Heisenberg ring of seven spins with a mode that reaches three spins

With Pauli matrices X, Y, Z, and no cut-off on the quanta, whose energy is the unit,
H = h + a†a + gV(a + a†), g = 0.5,
h = X₁X₂ + Y₁Y₂ + Z₁Z₂ + X₁X₇ + Y₁Y₇ + Z₁Z₇ + X₂X₃ + Y₂Y₃ + Z₂Z₃ + X₃X₄ + Y₃Y₄ + Z₃Z₄ + X₄X₅ + Y₄Y₅ + Z₄Z₅ + X₅X₆ + Y₅Y₆ + Z₅Z₆ + X₆X₇ + Y₆Y₇ + Z₆Z₇,
V = Z₁ + Z₄ + Z₇.
Enclose the lowest energy E.

Bounds are rounded outwards (lower ones down, upper ones up). Gaps come from the printed numbers.

h has the lowest level −11.421. With |A|² = A†A, dropping |a + gV|² leaves h − 0.25V² ≥ −11.964, where
V² = 3 + 2(Z₁Z₄ + Z₁Z₇ + Z₄Z₇).
The bound ignores the commutators
C = [h, V] = 2i(X₁Y₂ − Y₁X₂ − X₃Y₄ + Y₃X₄ + X₄Y₅ − Y₄X₅ − X₆Y₇ + Y₆X₇),
D = [V, C] = −4(X₁X₂ + Y₁Y₂ + X₃X₄ + Y₃Y₄ + X₄X₅ + Y₄Y₅ + X₆X₇ + Y₆Y₇),
C†C = 32 − 8(Z₁Z₂ + Z₃Z₄ − X₃X₅ − Y₃Y₅ + Z₄Z₅ + Z₆Z₇) − 8(X₁Y₂X₃Y₄ − X₁Y₂Y₃X₄ − Y₁X₂X₃Y₄ + Y₁X₂Y₃X₄ − X₁Y₂X₄Y₅ + X₁Y₂Y₄X₅ + Y₁X₂X₄Y₅ − Y₁X₂Y₄X₅ + X₁Y₂X₆Y₇ − X₁Y₂Y₆X₇ − Y₁X₂X₆Y₇ + Y₁X₂Y₆X₇ − X₃Y₄X₆Y₇ + X₃Y₄Y₆X₇ + Y₃X₄X₆Y₇ − Y₃X₄Y₆X₇ + X₄Y₅X₆Y₇ − X₄Y₅Y₆X₇ − Y₄X₅X₆Y₇ + Y₄X₅Y₆X₇).

Eigenstates have ⟨[H, Va]⟩ = ⟨(C − V)a − gV²⟩ = 0. Adding cg times this and its adjoint turns the square into |a + g(1 − c)V − gcC|², and leaves h − g²[(1 + c²)V² − c(1 − c)D + c²C†C]. Its lowest level, a lower bound on E for any c, is at least −11.805 at c = 0.03, −11.723 at 0.05, −11.625 at 0.1, −11.654 at 0.15 and −11.759 at 0.2 (near the best of eleven values tried, 60 ms in all). For c = 0.1 the operator is
h − 0.2525V² + 0.0225D − 0.0025C†C = −0.8375 + 0.91(X₁X₂ + Y₁Y₂ + X₃X₄ + Y₃Y₄ + X₄X₅ + Y₄Y₅ + X₆X₇ + Y₆Y₇) + 1.02(Z₁Z₂ + Z₃Z₄ + Z₄Z₅ + Z₆Z₇) − 0.505(Z₁Z₄ + Z₄Z₇) + X₁X₇ + Y₁Y₇ + X₂X₃ + Y₂Y₃ + Z₂Z₃ + X₅X₆ + Y₅Y₆ + Z₅Z₆ + 0.495Z₁Z₇ − 0.02(X₃X₅ + Y₃Y₅) + 0.02(X₁Y₂X₃Y₄ − X₁Y₂Y₃X₄ − Y₁X₂X₃Y₄ + Y₁X₂Y₃X₄ − X₁Y₂X₄Y₅ + X₁Y₂Y₄X₅ + Y₁X₂X₄Y₅ − Y₁X₂Y₄X₅ + X₁Y₂X₆Y₇ − X₁Y₂Y₆X₇ − Y₁X₂X₆Y₇ + Y₁X₂Y₆X₇ − X₃Y₄X₆Y₇ + X₃Y₄Y₆X₇ + Y₃X₄X₆Y₇ − Y₃X₄Y₆X₇ + X₄Y₅X₆Y₇ − X₄Y₅Y₆X₇ − Y₄X₅X₆Y₇ + Y₄X₅Y₆X₇).

The adiabatic bound works with the coordinate q = (a + a†)/2 instead. The zero-point energy of an oscillator of frequency κ gives a†a ≥ (1 − κ²)q² − (1 − κ)/2, and what is left can be minimized at each q. The lowest level of h + qV is concave in q, so it lies above its chords, and its slope is at most 3 in size. At q = 0, ±0.25, …, ±1.75 it is at least −11.421, −11.602, −11.8, −12.014, −12.244, −12.49, −12.753, −13.033. With κ = 0.6 the worst piece is −11.372 − 0.856q + 0.64q² − 0.2, at q ≈ 0.669, so E ≥ −11.859. A finer grid gives −11.856 at κ = 0.6, and a coherent state at q = 0.375 gives E ≤ −11.557.

Ritz gives −11.558 with 1 quantum, −11.5839 with 2 and −11.588153 with 4. From below, E ≥ x if every 128×128 pivot Fₙ = h + n − x − (n + 1)g²VFₙ₊₁⁻¹V is positive, where a completed square shows Fₙ ≥ n/2 for large n. With that and Ritz at 21 quanta, E is in [−11.5882133, −11.5882132] (0.5 s). Relative to the shift from h's level (≈ 0.167) the gaps are 225% (square), 22% (commutator) and 160% (adiabatic).

uncertified means | h | V² | D | C†C
lowest level at c = 0 | −11.36 | 2.40 | 24.05 | 66.06
at c = 0.1 | −11.40 | 1.52 | 11.60 | 41.64
Ritz state, with ⟨a†a⟩ ≈ 0.16 | −11.37 | 1.48 | 11.32 | 42.08

As g varies, with the lower bounds on the left:
g | square | commutator (c) | adiabatic (κ) | E | coherent state
0.125 | −11.452 | −11.433 (0.1) | −11.512 (0.9) | [−11.431, −11.430] | −11.427
0.25 | −11.547 | −11.469 (0.1) | −11.612 (0.8) | [−11.460, −11.459] | −11.450
0.375 | −11.713 | −11.531 (0.1) | −11.725 (0.7) | [−11.511, −11.510] | −11.492
0.5 | −11.964 | −11.625 (0.1) | −11.856 (0.6) | [−11.589, −11.588] | −11.557
0.75 | −12.845 | −11.980 (0.1) | −12.208 (0.35) | [−11.876, −11.875] | −11.801
1 | −14.738 | −14.590 (0.05) | −15.038 (0.05) | [−14.551, −14.550] | −14.538